Classical spins with compass and single-ion terms on the fcc lattice, with J₁, J₂, K₂ and A

The infinite fcc lattice consists of the integer points (x, y, z) with x + y + z even, with metric R² = x² + y² + z². Each site has a classical unit vector S in three dimensions, and each pair of class 1 has the energy J₁ S·S′ and each pair of class 2 has the energy J₂ S·S′ + K₂(n·S)(n·S′). For the separation (x, y, z) from S to S′, n is the shortest integer vector along it. Each site adds A S_z².

class | R² | example | pairs per site
1 | 2 | (0,0,0) to (1,1,0) | 6
2 | 4 | (0,0,0) to (2,0,0) | 3

Bound the ground-state energy per site, E₀, for (J₁, J₂, K₂, A) = (3, −1, 3, −3), (−2, 1, 3, 2), (1, −1, 1, 1) and (−5, 3, 3, 2).

Decimal bounds are rounded outwards (lower ones down, upper ones up). Gaps come from the printed bounds.

The Luttinger–Tisza method relaxes |S| = 1 on every site to ⟨|S|²⟩ = 1 on average. The energy is then a quadratic form in Fourier modes, so E₀ ≥ min λ(k), where λ is the lowest eigenvalue of Λ = ½ Σ M e^(ik·r), summed over the separations r, with M the matrix of a bond S·MS′ (and twice the single-ion matrix at r = 0). Here k·r = ux + vy + wz. The nonzero upper entries are
Λ(x,x) = 2J₁(cos u cos v + cos u cos w + cos v cos w) + J₂(cos 2u + cos 2v + cos 2w) + K₂ cos 2u
Λ(y,y) = 2J₁(cos u cos v + cos u cos w + cos v cos w) + J₂(cos 2u + cos 2v + cos 2w) + K₂ cos 2v
Λ(z,z) = 2J₁(cos u cos v + cos u cos w + cos v cos w) + J₂(cos 2u + cos 2v + cos 2w) + K₂ cos 2w + A

Symmetric points of the zone, with some exact eigenvalues, are:
k₁ = (0°, 0°, 0°): 6J₁ + 3J₂ + K₂ (×2), 6J₁ + 3J₂ + K₂ + A
k₂ = (180°, 0°, 0°): 3J₂ + K₂ − 2J₁ (×2), 3J₂ + K₂ + A − 2J₁
k₃ = (0°, 0°, 180°): 3J₂ + K₂ − 2J₁ (×2), 3J₂ + K₂ + A − 2J₁
k₄ = (180°, 0°, 90°): J₂ + A − 2J₁ − K₂, J₂ + K₂ − 2J₁ (×2)
k₅ = (90°, 90°, 90°): −3J₂ − K₂ (×2), A − 3J₂ − K₂

For (3, −1, 3, −3), the largest singular value of M is 3 in class 1 and 2 in class 2, and the single-ion term is at least −3, so term by term E₀ ≥ −6·3 − 3·2 − 3 = −27.
In floating point, λ = 15, −9, −9, −13, −3 at the symmetric points. The least found is −13, at k₄. A grid of N steps along each reciprocal period misses at most B(2π/N)²/8, where B sums bounds on Λ's second derivatives in those phases. With B = 39, the grids N = 8, 64, 8192 (refined only where needed, in interval arithmetic) each have the least λ = −13, and so prove E₀ ≥ −16.1, −13.047, −13.0001, in 0.2 s.
Collinear spins with periods (2,0,0), (0,2,0), (1,1,2), pointing along [0,0,−1] at (0,0,0), (1,0,1); [0,0,1] at (1,1,0), (0,1,1), have energies per site, coupling by coupling, of (−6, −1, −3, −3) and E = −13. So −13.0001 ≤ E₀ ≤ −13. Relative to the size of the upper bound, the gaps were 108% (terms) and 0.00077% (Luttinger–Tisza, all from the grid and rounding).

For (−2, 1, 3, 2), the largest singular value of M is 2 in class 1 and 4 in class 2, and the single-ion term is at least 0, so term by term E₀ ≥ −6·2 − 3·4 = −24.
Here λ = −6, 10, 10, 4, −6 at the symmetric points. The least found is −8, at k = (60°, 0°, 0°). With B = 36, the grids N = 8, 64, 8192 have the least λ = −7.6569, −7.9935, −8.0000, and so prove E₀ ≥ −10.5, −8.037, −8.0001, in 0.7 s. The eigenvector there is linearly polarized.
Coplanar spins, optimized in the 8-site cell with periods (1,0,1), (−1,1,2), (2,4,−2) (directions not listed), have energies (−8.000077, 1.500028, 0.000050, 0) and E ≤ −6.4999. Coplanar spins at azimuth k·r on the site at r, with k = (48.2°, −48.2°, 0°), all at polar angle 90° (as whenever none is given), turning right-handedly about (0,0,1) and averaged over a common phase, have energies (−7.1093, 0.7771, −0.3344, 0) and E ≤ −6.6666. So −8.0001 ≤ E₀ ≤ −6.6666. The gaps were 260% (terms) and 20% (Luttinger–Tisza).

For (1, −1, 1, 1), the largest singular value of M is 1 in class 1 and 1 in class 2, and the single-ion term is at least 0, so term by term E₀ ≥ −6·1 − 3·1 = −9.
Here λ = 4, −4, −4, −3, 2 at the symmetric points. The least found is −4, at k₂ and k₃. With B = 15, the grids N = 8, 64, 2048 each have the least λ = −4, and so prove E₀ ≥ −5.2, −4.019, −4.0001, in 9 s.
Collinear spins with periods (1,0,1), (1,0,−1), (0,2,0), pointing along [1,0,0] at (0,0,0); [−1,0,0] at (1,1,0), have energies (−2, −3, 1, 0) and E = −4. So −4.0001 ≤ E₀ ≤ −4. The gaps were 125% (terms) and 0.0025% (Luttinger–Tisza, all from the grid and rounding).

For (−5, 3, 3, 2), the largest singular value of M is 5 in class 1 and 6 in class 2, and the single-ion term is at least 0, so term by term E₀ ≥ −6·5 − 3·6 = −48.
Here λ = −18, 22, 22, 12, −12 at the symmetric points. The least found is −55/3, at k = (33.6°, 0°, 0°). With B = 81, the grids N = 8, 64, 8192 have the least λ = −18.1421, −18.3333, −18.3333, and so prove E₀ ≥ −24.4, −18.431, −18.3334, in 0.7 s. The eigenvector there is linearly polarized.
Parallel spins along (0,−1,0) have energies (−30, 9, 3, 0) and E = −18. So −18.3334 ≤ E₀ ≤ −18. The gaps were 167% (terms) and 1.9% (Luttinger–Tisza).